Spectral gap of a quantum graph with ten vertices and 14 wires

The wires are AB, AE, BE, BG, HJ of length 1; AC, AD, CD, CI, DG, EF, FG, FH, GH of length 2. The Hamiltonian is −d²/dx², with ψ continuous and outgoing slopes that add up to zero at each vertex, so λ₁ = 0. Bound the gap λ₂. Which wire's length matters most?

Bounds are rounded outwards (lower ones down, upper ones up). Percentages and ratios come from the printed bounds.

Cutting CI or HJ disconnects the graph, so rearrangement compares it only with an interval of the same length 23 (Nicaise): λ₂ ≥ π²/529 ≥ 0.0186.

From above, take ψ linear on each wire, with A = 2, B = −1, C = 8, D = 4, E = −1, F = −6, G = −3, H = −8, I = 12, J = −9.

wire | ℓ | ∫ψ′² | ∫ψ | ∫ψ²
AB | 1 | 9 | 1/2 | 1
AC | 2 | 18 | 10 | 56
AD | 2 | 2 | 6 | 56/3
AE | 1 | 9 | 1/2 | 1
BE | 1 | 0 | −1 | 1
BG | 1 | 4 | −2 | 13/3
CD | 2 | 8 | 12 | 224/3
CI | 2 | 8 | 20 | 608/3
DG | 2 | 49/2 | 1 | 26/3
EF | 2 | 25/2 | −7 | 86/3
FG | 2 | 9/2 | −9 | 42
FH | 2 | 2 | −14 | 296/3
GH | 2 | 25/2 | −11 | 194/3
HJ | 1 | 1 | −17/2 | 217/3
all | 23 | 115 | −5/2 | 2023/3

With its mean removed, λ₂ ≤ 115/(2023/3 − (−5/2)²/23) = 31740/186041 ≤ 0.1707.

On all such functions, ∫ψ′² − 0.15∫ψ² has the diagonal (2.7, 2.85, 1.2, 1.2, 2.3, 1.2, 2.15, 1.75, 0.4, 0.95) and the off-diagonals −1.025 for ℓ = 1 and −0.55 for ℓ = 2. Of its pivots 2.70, 2.46, 1.07, 0.639, 0.545, 0.645, −6.48, 1.93, 0.224, 0.137, one is negative, so these functions' gap exceeds 0.15. The rest of a general ψ vanishes at the vertices, adds its energy without a cross term, and costs at least π²/4. By Cauchy–Schwarz, 1/λ₂ ≤ 1/0.15 + 4/π², so λ₂ ≥ 0.1414. Dividing the wires into equal elements, the same two arguments give:

length | nodes | lower | upper | width/upper | time
1 | 19 | 0.1603 | 0.1631 | 1.7% | 2 ms
1/2 | 42 | 0.16071 | 0.16138 | 0.42% | 2 ms
1/4 | 88 | 0.16080 | 0.16098 | 0.11% | 5 ms
1/8 | 180 | 0.160829 | 0.160871 | 0.026% | 20 ms

On a wire of length ℓ, a solution of energy k² is fixed by its end values, which allows an exact count. The number of levels below k² is Σ⌊kℓ/π⌋ plus the number of negative Gaussian pivots of the vertex matrix with diagonal Σ cot kℓ and off-diagonals −1/sin kℓ.

Here every kℓ is below π, so only the pivots count.

k | pivots, A to J | count
0.40104 | 6.65, 6.09, 2.56, 1.40, 0.905, 0.763, −67.1, 4.42, 0.442, 9.8×10⁻⁵ | 1
0.40105 | 6.65, 6.09, 2.56, 1.40, 0.905, 0.762, −67.2, 4.42, 0.442, −0.00010 | 2

The count alone gives 0.1608330 ≤ λ₂ ≤ 0.1608412, and its lower bound is 8.6 times the first one.

Shortening a wire cannot lower λ₂. Here each in turn loses a length of 1/2.

wire | trial ψ at its vertices | new λ₂ ≥ | new λ₂ ≤ | change of midpoint
DG | 4, −3 | 0.16949 | 0.16950 | +5.4%
AC | 2, 8 | 0.17283 | 0.17284 | +7.5%
EF | −1, −6 | 0.16676 | 0.16677 | +3.7%
GH | −3, −8 | 0.16926 | 0.16927 | +5.2%
CD | 8, 4 | 0.17035 | 0.17036 | +5.9%
CI | 8, 12 | 0.17612 | 0.17613 | +9.5%
AB | 2, −1 | 0.16685 | 0.16686 | +3.7%
AE | 2, −1 | 0.16733 | 0.16734 | +4.0%
FG | −6, −3 | 0.16458 | 0.16459 | +2.3%
AD | 2, 4 | 0.16226 | 0.16227 | +0.89%
BG | −1, −3 | 0.16541 | 0.16542 | +2.8%
FH | −6, −8 | 0.16777 | 0.16778 | +4.3%
HJ | −8, −9 | 0.16848 | 0.16849 | +4.8%
BE | −1, −1 | 0.16091 | 0.16092 | +0.05%

Among these, the largest rise is 9.5%, for CI.